Li₃He¹⁰⁺ as an irregular cluster: a lower bound from the local energy of a combination of Slater functions

An electron moves around these fixed nuclei, with positions (x, y, z) in bohr:
  1: charge 2 at (−0.7, −0.16, −0.21)
  2: charge 3 at (−0.09, −0.31, 0.16)
  3: charge 3 at (0.61, −0.02, −0.16)
  4: charge 3 at (−0.3, 0.37, 0.05)
E is the ground-state energy. In atomic units, without the constant repulsion between the nuclei, H = −∇²/2 + V, where V is the sum over the nuclei of −(charge)/(distance from the nucleus). Write Δ for ∇².
A variational calculation with many Gaussians gives E ≈ −16.22 (computed). The task is to prove a lower bound without a basis set.

Terms that are alike share a coefficient, and are written as sums:
  Σ is over all the nuclei
  Σ_A is over nucleus 1
  Σ_B is over nucleus 2
  Σ_C is over nucleus 3
  Σ_D is over nucleus 4
  Σ_K is over the pair (1, 4), 0.71 apart
  Σ_L is over the pair (2, 4), 0.72 apart
  Σ_M is over the pair (1, 2), 0.73 apart
  Σ_N is over the pair (2, 3), 0.82 apart
  Σ_O is over the pair (3, 4), 1.0 apart
  Σ_T is over the triple (1, 2, 4)
  Σ_U is over the triple (2, 3, 4)
Inside a sum, a, b and d are the electron's distances from the first, second and third nucleus. So |∇a| = 1 and Δa = 2/a, and c = ∇a·∇b is the cosine of the angle between the directions to the two nuclei. Also r² = x² + y² + z².

For a positive function P, which may have cusps but no kink across a surface, the local energy of φ = P is
  W = Hφ/φ = V − ΔP/(2P).
For any state ψ, integration by parts gives ⟨ψ|H − W|ψ⟩ = ∫|∇ψ − ψ∇φ/φ|²/2 ≥ 0, so E ≥ inf W (Barta's inequality). If P is a linear combination of fixed functions, W ≥ a given bound is one linear constraint on the coefficients for each point, so the best bound comes from linear programs, and needs no integrals. Only a few constraints are active. Adding a multiple of f to P changes W at the rate ((V − W)f − Δf/2)/P. The sum of these rates, weighted by the active constraints' Lagrange multipliers, is the rate at which the best bound starts to change, so it gives the coefficient's sign. The exception is an f that outgrows P far away, as a negative coefficient would then make P negative. Limits are for ε → 0⁺. Where W diverges, the constraint is that its leading coefficient is not negative, and the rates are those of that coefficient. The rates use the printed coefficients. Multipliers and optimized values are only computed. The multipliers add up to 1, apart from those where W diverges, and negligible ones are left out. “Proved” means that P > 0 and W ≥ the bound were verified for all configurations by interval arithmetic on boxes, with 1/r as a coordinate far away, and with each pole bounded through its coefficient. Proved bounds are rounded down, and the gaps and their percentages come from the bounds and E as printed.

Far away, W tends to −k²/2 if P falls off as exp(−kr), so the bound can only approach E if k ≤ √(−2E) ≈ 5.70. Start with equal orbitals on all the nuclei, P = Σ(exp(−5a)). At a nucleus, W has a pole with coefficient 5/P minus the charge. For one nucleus of each kind:
  nucleus 1: P ≈ 1.056, coefficient 2.735
  nucleus 2: P ≈ 1.070, coefficient 1.673
  nucleus 3: P ≈ 1.024, coefficient 1.883
  nucleus 4: P ≈ 1.062, coefficient 1.708
No pole is negative, and E ≥ −23.4 is proved, which leaves a gap of 7.2 to the computed E. W is lowest at (−0.23, −0.01, −0.01), 0.37 from nucleus 2, which is constraint (1).

Each new term comes from a scan of simple ones, with exponents and constants sized from the variational calculation. Every candidate in turn is added, with all the coefficients roughly optimized, and is set aside if that fails or makes them very large. One of the rest is picked by how close its bound comes to the computed E, with a penalty for a long formula. The other candidates shown are sampled afterwards, favouring those that gain, but leaving out any that beat it or nearly tie. Pairs of the candidates shown are tried too, though some may be skipped. A pair is kept only if it looks clearly better than those tried that include the term picked and have no tiny coefficient. The search also tries dropping a term that it added earlier. These tries are reported only when they are adopted.

Round 1. About 190 candidates are tried for a term βf, including these:
  f = Σ_B(a³ exp(−5a)), Δf = Σ_B((12a − 40a² + 25a³) exp(−5a)). It outgrows P far away, so β ≥ 0.
  f = Σ_O(exp(−2.5a − 2.5b)/(a + b)), Δf = Σ_O((−5/(a(a + b)) − 5/(b(a + b)) + 12.5(1 + c)/(a + b) − 2/(a(a + b)²) − 2/(b(a + b)²) + 10(1 + c)/(a + b)² + 4(1 + c)/(a + b)³) exp(−2.5a − 2.5b)).
  f = Σ_M(exp(−7.5a − 7.5b)), Δf = Σ_M((−15/a − 15/b + 112.5(1 + c)) exp(−7.5a − 7.5b)).
  f = Σ_M(exp(−2.5a − 5b)), Δf = Σ_M((−5/a − 10/b + 31.25 + 25c) exp(−2.5a − 5b)).
  f = Σ_O(exp(−5b)/(0.5 + a)), Δf = Σ_O((−10/(b(0.5 + a)) + 25/(0.5 + a) − 2/(a(0.5 + a)²) + 10c/(0.5 + a)² + 2/(0.5 + a)³) exp(−5b)).
  f = Σ_N(exp(−5b)/(1 + a)), Δf = Σ_N((−10/(b(1 + a)) + 25/(1 + a) − 2/(a(1 + a)²) + 10c/(1 + a)² + 2/(1 + a)³) exp(−5b)).
  f = Σ_U((a + b + d) exp(−1.7a − 1.7b − 1.7d)).
With all the coefficients optimized again:
  f | rate at (1) | best β | bound
  Σ_B(a³ exp(−5a)) | −0.037 | no gain (meaning under about 1% of what is left to gain)
  Σ_O(exp(−2.5a − 2.5b)/(a + b)) | 0.34 | 2.6 | −23.1
  Σ_M(exp(−7.5a − 7.5b)) | −0.018 | no gain
  Σ_M(exp(−2.5a − 5b)) | 0.68 | 0.31 | −23.2
  Σ_O(exp(−5b)/(0.5 + a)) | 0.47 | 0.58 | −23.2
  Σ_N(exp(−5b)/(1 + a)) | −0.16 | −0.52 | −23.2
  Σ_U((a + b + d) exp(−1.7a − 1.7b − 1.7d)) | 1.8 | 7.0 | −19.7
Keep Σ_U((a + b + d) exp(−1.7a − 1.7b − 1.7d)), so that P = Σ(exp(−5a)) + β Σ_U((a + b + d) exp(−1.7a − 1.7b − 1.7d)).
With β = 7, E ≥ −19.8 is proved, which leaves a gap of 3.6.
At the optimum, the active constraints are:
  (1) (−0.44, −0.02, −0.03), 0.35 from nucleus 1: multiplier 0.77
  (2) (−0.114, −0.206, 0.106), 0.12 from nucleus 2: multiplier 0.23

Round 2. About 190 candidates are tried for a term γf, including these:
  f = Σ_M(a² exp(−5b)), Δf = Σ_M((6 − 10a²/b + 25a² − 20ac) exp(−5b)). It outgrows P far away, so γ ≥ 0.
  f = Σ_L(exp(−2.5a − 5b)), Δf = Σ_L((−5/a − 10/b + 31.25 + 25c) exp(−2.5a − 5b)).
  f = Σ_N(exp(−4a − b)), Δf = Σ_N((−8/a − 2/b + 17 + 8c) exp(−4a − b)).
  f = Σ_T(exp(−1.7a − 1.7b − 1.7d)).
  f = Σ_L(exp(−2.5a − 2.5b)), Δf = Σ_L((−5/a − 5/b + 12.5(1 + c)) exp(−2.5a − 2.5b)).
With all the coefficients optimized again:
  f | rates at (1), (2) | weighted sum | best γ | bound
  Σ_M(a² exp(−5b)) | −0.51, −0.21 | −0.44 | no gain
  Σ_L(exp(−2.5a − 5b)) | 0.086, 0.20 | 0.11 | 1.2 | −19.6
  Σ_N(exp(−4a − b)) | −0.23, 1.9 | 0.26 | 0.66 | −19.6
  Σ_T(exp(−1.7a − 1.7b − 1.7d)) | 1.4, 0.066 | 1.1 | 3.0 | −18.7
  Σ_L(exp(−2.5a − 2.5b)) | 0.48, 0.83 | 0.56 | 6.4 | −19.0
Keep Σ_T(exp(−1.7a − 1.7b − 1.7d)), so that P = Σ(exp(−5a)) + β Σ_U((a + b + d) exp(−1.7a − 1.7b − 1.7d)) + γ Σ_T(exp(−1.7a − 1.7b − 1.7d)).
With γ = 3 and β = 4, E ≥ −18.7 is proved, which leaves a gap of 2.5.
At the optimum, the active constraint is:
  (1) (0, −0.15, 0.07), 0.20 from nucleus 2: multiplier 1

Round 3. About 190 candidates are tried for a term δf, including these:
  f = Σ_M((a − b)² exp(−2.5a − 2.5b)), Δf = Σ_M((4(a − b)/a − 5(a − b)²/a − 4(a − b)/b − 5(a − b)²/b + 4(1 − c) + 12.5(1 + c)(a − b)²) exp(−2.5a − 2.5b)).
  f = Σ_L(b² exp(−5a)), Δf = Σ_L((6 − 10b²/a + 25b² − 20bc) exp(−5a)). It outgrows P far away, so δ ≥ 0.
  f = Σ_U(exp(−1.7a − 1.7b − 1.7d)).
  f = Σ_O(exp(−2.5a − 2.5b)/(a + b)).
  f = Σ_K(exp(−2.5a − 2.5b)), Δf = Σ_K((−5/a − 5/b + 12.5(1 + c)) exp(−2.5a − 2.5b)).
With all the coefficients optimized again:
  f | rate at (1) | best δ | bound
  Σ_M((a − b)² exp(−2.5a − 2.5b)) | 0.18 | 4.0 | −18.21
  Σ_L(b² exp(−5a)) | −1.4 | no gain
  Σ_U(exp(−1.7a − 1.7b − 1.7d)) | 0.38 | 3.3 | −17.73
  Σ_O(exp(−2.5a − 2.5b)/(a + b)) | −0.17 | −0.79 | −18.52
  Σ_K(exp(−2.5a − 2.5b)) | −0.29 | −0.83 | −18.46
Keep Σ_U(exp(−1.7a − 1.7b − 1.7d)), so that P = Σ(exp(−5a)) + β Σ_U((a + b + d) exp(−1.7a − 1.7b − 1.7d)) + γ Σ_T(exp(−1.7a − 1.7b − 1.7d)) + δ Σ_U(exp(−1.7a − 1.7b − 1.7d)).
With δ = 3, γ = 3.4 and β = 2, E ≥ −17.74 is proved, which leaves a gap of 1.5.
At the optimum, the active constraint is:
  (1) (−0.109, −0.362, −0.071), 0.24 from nucleus 2: multiplier 1

Round 4. So far k = 5. Try other values in P = Σ(exp(−ka)) + β Σ_U((a + b + d) exp(−ka/3 − kb/3 − kd/3)) + γ Σ_T(exp(−ka/3 − kb/3 − kd/3)) + δ Σ_U(exp(−ka/3 − kb/3 − kd/3)), with k/3 rounded up to two digits, optimizing the coefficients for each:
  k = 4.1: −18.60
  k = 4.5: −17.97
  k = 4.9: −17.72
  k = 5: −17.73
  k = 5.3: −17.78
  k = 5.6: −18.19
Keep k = 4.9, so that P = Σ(exp(−4.9a)) + β Σ_U((a + b + d) exp(−1.7a − 1.7b − 1.7d)) + γ Σ_T(exp(−1.7a − 1.7b − 1.7d)) + δ Σ_U(exp(−1.7a − 1.7b − 1.7d)).
With δ = 3, γ = 3.4 and β = 2, E ≥ −17.74 is proved, which leaves a gap of 1.5.
At the optimum, the active constraint is:
  (1) (−0.1, −0.36, −0.07), 0.24 from nucleus 2: multiplier 1

Round 5. About 180 candidates are tried for a term ηf, including these:
  f = Σ_O(exp(−4.9a − 2.45b)), Δf = Σ_O((−9.8/a − 4.9/b + 6.0025(5 + 4c)) exp(−4.9a − 2.45b)).
  f = Σ_M(exp(−4.9b)/(1 + a)), Δf = Σ_M((−9.8/(b(1 + a)) + 24.01/(1 + a) − 2/(a(1 + a)²) + 9.8c/(1 + a)² + 2/(1 + a)³) exp(−4.9b)).
  f = Σ_O(exp(−4.9b)/(1 + a)), Δf = Σ_O((−9.8/(b(1 + a)) + 24.01/(1 + a) − 2/(a(1 + a)²) + 9.8c/(1 + a)² + 2/(1 + a)³) exp(−4.9b)).
  f = z² exp(−4.9√(0.2 + r²))/(0.2 + r²), Δf = (2/(0.2 + r²) − 34.3z²/((0.2 + r²)√(0.2 + r²)) − 14z²/(0.2 + r²)² + 24.01r²z²/(0.2 + r²)² + 24.5r²z²/((0.2 + r²)²√(0.2 + r²)) + 8r²z²/(0.2 + r²)³) exp(−4.9√(0.2 + r²)).
  f = Σ_K(b² exp(−4.9a)), Δf = Σ_K((6 − 9.8b²/a + 24.01b² − 19.6bc) exp(−4.9a)). It outgrows P far away, so η ≥ 0.
  f = Σ_A(exp(−4.9a)), Δf = Σ_A((24.01 − 9.8/a) exp(−4.9a)).
  f = Σ_D(a² exp(−10a)), Δf = Σ_D((6 − 60a + 100a²) exp(−10a)).
With all the coefficients optimized again:
  f | rate at (1) | best η | bound
  Σ_O(exp(−4.9a − 2.45b)) | −0.046 | −1.8 | −17.64
  Σ_M(exp(−4.9b)/(1 + a)) | 0.86 | 0.62 | −17.41
  Σ_O(exp(−4.9b)/(1 + a)) | −0.16 | −0.44 | −17.65
  z² exp(−4.9√(0.2 + r²))/(0.2 + r²) | −0.16 | −0.81 | −17.61
  Σ_K(b² exp(−4.9a)) | −0.24 | no gain
  Σ_A(exp(−4.9a)) | −0.47 | −0.85 | −17.31
  Σ_D(a² exp(−10a)) | −0.0065 | −3.9 | −17.70
Keep Σ_A(exp(−4.9a)), so that P = Σ(exp(−4.9a)) + β Σ_U((a + b + d) exp(−1.7a − 1.7b − 1.7d)) + γ Σ_T(exp(−1.7a − 1.7b − 1.7d)) + δ Σ_U(exp(−1.7a − 1.7b − 1.7d)) + η Σ_A(exp(−4.9a)).
With η = −0.85, δ = 4, γ = 3 and β = 1.8, E ≥ −17.33 is proved, which leaves a gap of 1.1.
At the optimum, the active constraints are:
  (1) (−0.08, −0.35, −0.09), 0.25 from nucleus 2: multiplier 0.95
  (2) (−0.57, −0.26, −0.33), 0.20 from nucleus 1: multiplier 0.05

Round 6. About 180 candidates are tried for a term ζf, including these:
  f = Σ_B(a exp(−4.9a)), Δf = Σ_B((2/a − 19.6 + 24.01a) exp(−4.9a)). It outgrows P far away, so ζ ≥ 0.
  f = Σ_M(exp(−0.98a − 3.92b)), Δf = Σ_M((−1.96/a − 7.84/b + 0.9604(17 + 8c)) exp(−0.98a − 3.92b)).
  f = Σ_N(exp(−3.92a − 0.98b)), Δf = Σ_N((−7.84/a − 1.96/b + 0.9604(17 + 8c)) exp(−3.92a − 0.98b)).
  f = Σ_M(exp(−2.45a − 2.45b)/(a + b)), Δf = Σ_M((−4.9/(a(a + b)) − 4.9/(b(a + b)) + 12.005(1 + c)/(a + b) − 2/(a(a + b)²) − 2/(b(a + b)²) + 9.8(1 + c)/(a + b)² + 4(1 + c)/(a + b)³) exp(−2.45a − 2.45b)).
With all the coefficients optimized again:
  f | rates at (1), (2) | weighted sum | best ζ | bound
  Σ_B(a exp(−4.9a)) | 0.49, −0.19 | 0.46 | 0.73 | −17.04
  Σ_M(exp(−0.98a − 3.92b)) | 0.85, −0.088 | 0.80 | 0.48 | −17.10
  Σ_N(exp(−3.92a − 0.98b)) | 0.69, −0.42 | 0.63 | 0.54 | −17.06
  Σ_M(exp(−2.45a − 2.45b)/(a + b)) | 0.21, 2.1 | 0.30 | 0.11 | −17.29
Keep Σ_B(a exp(−4.9a)), so that P = Σ(exp(−4.9a)) + β Σ_U((a + b + d) exp(−1.7a − 1.7b − 1.7d)) + γ Σ_T(exp(−1.7a − 1.7b − 1.7d)) + δ Σ_U(exp(−1.7a − 1.7b − 1.7d)) + η Σ_A(exp(−4.9a)) + ζ Σ_B(a exp(−4.9a)).
With ζ = 0.7, η = −0.84, δ = 4, γ = 3.3 and β = 1, E ≥ −17.05 is proved, which leaves a gap of 0.83.
At the optimum, the active constraints are:
  (1) (−0.31, 0.31, −0.3), 0.36 from nucleus 4: multiplier 0.57
  (2) (0.01, −0.3, 0), 0.19 from nucleus 2: multiplier 0.37
  (3) (−0.58, −0.28, −0.38), 0.24 from nucleus 1: multiplier 0.06

Round 7. About 180 candidates are tried for a term κf, including these:
  f = r² exp(−4.9√(0.2 + r²)), Δf = (6 + 24.01r⁴/(0.2 + r²) + 4.9r⁴/((0.2 + r²)√(0.2 + r²)) − 34.3r²/√(0.2 + r²)) exp(−4.9√(0.2 + r²)). It outgrows P far away, so κ ≥ 0.
  f = Σ_L(exp(−5a − 5b)), Δf = Σ_L((−10/a − 10/b + 50 + 50c) exp(−5a − 5b)).
  f = Σ_N(exp(−3.92a − 0.98b)).
  f = Σ_C(exp(−4.9a)), Δf = Σ_C((24.01 − 9.8/a) exp(−4.9a)).
  f = Σ_K(b exp(−4.9a)), Δf = Σ_K((2/b − 9.8b/a + 24.01b − 9.8c) exp(−4.9a)).
With all the coefficients optimized again:
  f | rates at (1), (2), (3) | weighted sum | best κ | bound
  r² exp(−4.9√(0.2 + r²)) | 0.0613, −0.0998, 0.0472 | 0.00085 | no gain
  Σ_L(exp(−5a − 5b)) | −0.097, −0.068, −0.036 | −0.083 | −0.52 | −17.01
  Σ_N(exp(−3.92a − 0.98b)) | −0.18, 1.5, −0.33 | 0.43 | 0.21 | −16.99
  Σ_C(exp(−4.9a)) | −0.12, −0.49, −0.068 | −0.25 | −0.58 | −16.91
  Σ_K(b exp(−4.9a)) | −0.43, −0.24, 7.1 | 0.092 | no gain
Keep Σ_C(exp(−4.9a)), so that P = Σ(exp(−4.9a)) + β Σ_U((a + b + d) exp(−1.7a − 1.7b − 1.7d)) + γ Σ_T(exp(−1.7a − 1.7b − 1.7d)) + δ Σ_U(exp(−1.7a − 1.7b − 1.7d)) + η Σ_A(exp(−4.9a)) + ζ Σ_B(a exp(−4.9a)) + κ Σ_C(exp(−4.9a)).
With κ = −0.57, ζ = 0.6, η = −0.8, δ = 3.5, γ = 3.4 and β = 1.3, E ≥ −16.93 is proved, which leaves a gap of 0.71.

So far, P = Σ(exp(−4.9a)) + 1.3 Σ_U((a + b + d) exp(−1.7a − 1.7b − 1.7d)) + 3.4 Σ_T(exp(−1.7a − 1.7b − 1.7d)) + 3.5 Σ_U(exp(−1.7a − 1.7b − 1.7d)) − 0.8 Σ_A(exp(−4.9a)) + 0.6 Σ_B(a exp(−4.9a)) − 0.57 Σ_C(exp(−4.9a))
gives E ≥ −16.93. The gap is 4.4% of the binding energy, −E.

The search went further. Those steps are left out, as each gained little or was not proved, but they did lead to a better bound. The best one proved is E ≥ −16.86, which leaves a gap of 0.64, and comes from
  P = Σ(exp(−4.9a)) + Σ_U((a + b + d) exp(−1.7a − 1.7b − 1.7d)) + 3.3 Σ_T(exp(−1.7a − 1.7b − 1.7d)) + 3.6 Σ_U(exp(−1.7a − 1.7b − 1.7d)) − 0.8 Σ_A(exp(−4.9a)) + 0.66 Σ_B(a exp(−4.9a)) − 0.5 Σ_C(exp(−4.9a)) − 0.12 Σ_D(exp(−4.9a)/(0.5 + a)).